The anatomy of a DQG certificate for quartet ReH₂ with H1–Re–H2 at 135°, (9e, 8o)

The model geometry, chosen for the quartet, is C2v, with these bond lengths in Å: each Re–H 1.65. Angle: H1–Re–H2 112°. From there the angle H1–Re–H2 is set to 135°. H is the Coulomb Hamiltonian of 9 electrons in the 8 natural orbitals of a ⁴B₂ CASSCF/def2-SVP (core potential on Re) solution, with 4 inner orbitals (2 a₁, 1 b₁, 1 b₂) kept full. This finite model is defined by its integrals in double precision, and its lower bounds say nothing about the continuum.

Orbitals (C2v labels; main atomic weights):
1 (a₁): σ(Re–H); Re 6s 46%, Re 5d 36%
2 (a₁): σ(Re–H); H 1s 49%, Re 5d 47%
3 (b₂): σ(Re–H); H 1s 65%, Re 5d 34%
4 (b₁), 5 (a₁), 6 (a₂): Re 5d
7 (b₂): σ*(Re–H); Re 5d 60%, H 1s 35%
8 (a₁): σ*(Re–H); Re 6s 44%, H 1s 34%

The determinant Φ with occupations |22211100⟩ and unpaired spins up lies at −78.5685 hartree. E is H's lowest quartet eigenvalue, in millihartree (mEh) from there, and −E will be called the correlation energy. Which spin and symmetry blocks of the D, Q and G conditions carry the lower bound, and which squares hold its slack?

Energy bounds are rounded outwards (lower ones down, upper ones up). The gaps and percentages that follow come from the printed numbers, except the channels' shares in Φ and Ψ, which are rounded to add up to 100%.

⟨H⟩ is linear in the one- and two-electron density matrices (the moments), so its minimum under conditions that every state obeys is a lower bound, here certified in interval arithmetic. The minimizing moments are called the optimum. With annihilators a, occupations n = a†a and their total N, ⟨B†B⟩ ≥ 0 for any linear combination B of monomials aa (D), a†a† (Q) or a†a (G). For aaa (T1) or a†aa (T2), the three-electron terms cancel in ⟨B†B + BB†⟩ ≥ 0. T2′ is ⟨B†B + CC†⟩ ≥ 0, where C is of type a†aa and B adds single annihilators to it. The moments are averaged over the quartet (Φ's and Ψ's below, too), and obey the sum rules ⟨S²⟩ = 15/4 and ⟨X(N − 9)⟩ = 0 for X = 1 or a†a. So the 9 electrons form 21/2 singlet and 51/2 triplet pairs, and the 7 holes 6 and 15. The singlet operators are P(p,q) = (a_p↑a_q↓ + a_q↑a_p↓)/√2, P(p,p) = a_p↑a_p↓ and C(p,q) = (a†_p↑a_q↑ + a†_p↓a_q↓)/√2, and the triplets are represented by R(p,q) = a_p↑a_q↑ and M(p,q) = a†_p↑a_q↓. Each condition thus splits into a singlet and a triplet channel, which are matrices with a row for each operator.

Full CI (336 ⁴B₂ functions) gives a state Ψ with the leading weights |22211100⟩ 0.939, |21111111⟩ 0.019, |22111110⟩ 0.011, |22011120⟩ 0.011, |20211102⟩ 0.0043, |22011102⟩ 0.0039 and occupations 1.995, 1.961, 1.937, 1.002, 1.001, 0.999, 0.064, 0.042. Ψ proves E ≤ −50.029 and is numerically exact, so a lower bound's gap to that is its own slack. DQG gives E ≥ −63.80 in 0.3 s, a gap of 13.771 mEh, or 28% of the correlation energy.

The multipliers found write H − L = Σ w B†B, with L the bound and w ≥ 0 in mEh, up to the sum rules and the spin average. So in Φ the squares add up to −L = 63.8 mEh. These are the largest, with the leading terms of each normalized B (all such details are uncertified).
block | terms of B that annihilate Φ | its other terms | w | ⟨B†B⟩ in Φ | product
G triplet A₁ | 0.75 M(2,8) − 0.58 M(3,7) + 0.19 M(1,8) + … | 0.12 M(7,3) − 0.10 M(8,2) − 0.06 M(6,6) − 0.04 M(5,5) − 0.04 M(4,4) + … | 511 | 0.030 | 15.3
G singlet A₁ | 0.54 C(3,7) − 0.51 C(2,8) + 0.31 C(8,8) + … | −0.26 C(4,4) − 0.25 C(5,5) + 0.24 C(3,3) − 0.20 C(6,6) + 0.18 C(2,2) + … | 532 | 0.024 | 12.8
G triplet B₂ | 0.65 M(3,8) − 0.64 M(2,7) − 0.33 M(1,7) + … | −0.10 M(8,3) + 0.09 M(7,2) − 0.03 M(6,4) − 0.02 M(4,6) + 0.02 M(7,5) + … | 525 | 0.020 | 10.5
G singlet B₂ | 0.56 C(7,8) − 0.41 C(2,3) + 0.40 C(3,8) + … | 0.06 C(8,3) − 0.05 C(7,2) − 0.03 C(7,1) + … | 683 | 0.0062 | 4.23
That is 67% of the sum.

In Ψ they add up to the gap, and the bound would be exact if every B annihilated Ψ. These are the largest there.
block | terms of B that annihilate Φ | its other terms | w | ⟨B†B⟩ in Ψ | product
G singlet A₂ | 0.52 C(4,7) − 0.45 C(6,8) − 0.37 C(2,6) + … | −0.13 C(4,3) + 0.10 C(7,4) − 0.09 C(6,2) − 0.08 C(8,6) + … | 93.0 | 0.013 | 1.21
G singlet B₁ | 0.68 C(1,4) − 0.45 C(6,7) − 0.31 C(4,8) + … | 0.13 C(6,3) − 0.12 C(7,6) + 0.09 C(4,1) − 0.07 C(8,4) − 0.06 C(4,2) | 96.4 | 0.012 | 1.16
G triplet A₁ | 0.81 M(8,8) + 0.45 M(7,7) + 0.30 M(1,8) + … | 0.02 M(4,4) + 0.01 M(5,1) + 0.01 M(5,5) + … | 234 | 0.0045 | 1.05
G singlet A₁ | 0.54 C(3,7) − 0.51 C(2,8) + 0.31 C(8,8) + … | −0.26 C(4,4) − 0.25 C(5,5) + 0.24 C(3,3) − 0.20 C(6,6) + 0.18 C(2,2) + … | 532 | 0.0020 | 1.06
That is 33% of the sum.

Each channel's share of those two sums, over all its squares before rounding, and the bound without it:
channel | rows | in Φ | in Ψ | E ≥ without it | factor on the gap
D singlet | 36 | 5% | 5% | −66.38 | ×1.19
D triplet | 28 | < 1% | 1% | −63.80 | ×1.00
Q singlet | 36 | 8% | 13% | −77.6 | ×2.00
Q triplet | 28 | < 1% | 1% | −63.87 | ×1.01
G singlet | 64 | 44% | 53% | −167.4 | ×8.52
G triplet | 64 | 43% | 27% | −70.5 | ×1.49

Without the G singlet, the optimum violates G, for example on orbitals 5, 6 [Re 5d]. Take B₁ = a†₆↑a₅↑ and B₂ = a†₆↓a₅↓.
rounded mean of | Ψ | optimum
B₁†B₁ = n₅↑(1−n₆↑) = n₅↑ − n₅↑n₆↑ | 0.167 | 0.093
B₂†B₂ = n₅↓(1−n₆↓) = n₅↓ − n₅↓n₆↓ | 0.167 | 0.093
B₁†B₂ = a†₅↑a₆↑a†₆↓a₅↓ = −a†₅↑a†₆↓a₆↑a₅↓ | −0.166 | −0.192
In the last column the cross term's size exceeds the Cauchy–Schwarz limit √(0.093×0.093) = 0.093. For B = B₁ + B₂, ⟨B†B⟩ = 0.093 + 0.093 − 2×0.192 = −0.198, against 0.002 in Ψ.

Without the Q singlet, the optimum violates Q, for example on orbitals 1 [σ(Re–H)] and 5 [Re 5d]. Take B₁ = a†₅↑a†₅↓ and B₂ = a†₁↑a†₁↓.
rounded mean of | Ψ | optimum
B₁†B₁ = (1−n₅↑)(1−n₅↓) = 1 − n₅↑ − n₅↓ + n₅↑n₅↓ | 0.000 | 0.002
B₂†B₂ = (1−n₁↑)(1−n₁↓) = 1 − n₁↑ − n₁↓ + n₁↑n₁↓ | 0.000 | −0.008
B₁†B₂ = a₅↓a₅↑a†₁↑a†₁↓ = a†₁↑a†₁↓a₅↓a₅↑ | 0.000 | −0.105
The last column's −0.008 for B₂ is already impossible, and the cross term makes it worse. For B = B₁ + B₂, ⟨B†B⟩ = 0.002 − 0.008 − 2×0.105 = −0.216, against 0.000 in Ψ.

Without the G triplet, the optimum violates G, for example on orbitals 2, 3 [σ(Re–H)]. Take B₁ = a†₃↑a₂↓ and B₂ = a†₂↑a₃↓.
rounded mean of | Ψ | optimum
B₁†B₁ = n₂↓(1−n₃↑) = n₂↓ − n₂↓n₃↑ | 0.022 | 0.015
B₂†B₂ = (1−n₂↑)n₃↓ = n₃↓ − n₂↑n₃↓ | 0.010 | 0.003
B₁†B₂ = a†₂↓a₃↑a†₂↑a₃↓ = −a†₂↑a†₂↓a₃↓a₃↑ | −0.010 | −0.014
In the last column the cross term's size exceeds the Cauchy–Schwarz limit √(0.015×0.003) = 0.007. For B = B₁ + B₂, ⟨B†B⟩ = 0.015 + 0.003 − 2×0.014 = −0.010, against 0.012 in Ψ.

Without the D singlet, the optimum violates D, for example on orbitals 6 [Re 5d] and 7 [σ*(Re–H)]. Take B₁ = a₇↓a₇↑ and B₂ = a₆↓a₆↑.
rounded mean of | Ψ | optimum
B₁†B₁ = n₇↑n₇↓ | 0.015 | 0.017
B₂†B₂ = n₆↑n₆↓ | 0.001 | 0.006
B₁†B₂ = a†₇↑a†₇↓a₆↓a₆↑ | 0.000 | −0.051
In the last column the cross term's size exceeds the Cauchy–Schwarz limit √(0.017×0.006) = 0.010. For B = B₁ + B₂, ⟨B†B⟩ = 0.017 + 0.006 − 2×0.051 = −0.079, against 0.016 in Ψ.

Dropping a single symmetry block of G gives these lower bounds, and factors on the gap.
symmetry | rows | singlet | triplet
A₁ | 22 | −125.5 (×5.48) | −68.95 (×1.37)
A₂ | 12 | −69.50 (×1.41) | −63.80 (×1.00)
B₁ | 12 | −68.99 (×1.38) | −63.80 (×1.00)
B₂ | 18 | −76.3 (×1.91) | −68.46 (×1.34)

Adding three-index channels to DQG, one at a time:
added | rows | E ≥ | gap closed | seconds
T1 doublet | 168 | −55.14 | 63% | 0.6
T1 quartet | 56 | −62.91 | 6.5% | 0.4
T2′ doublet | 520 | −50.496 | 97% | 2.8
T2′ quartet | 224 | −59.11 | 34% | 0.7
all four | 968 | −50.488 | 97% | 3.9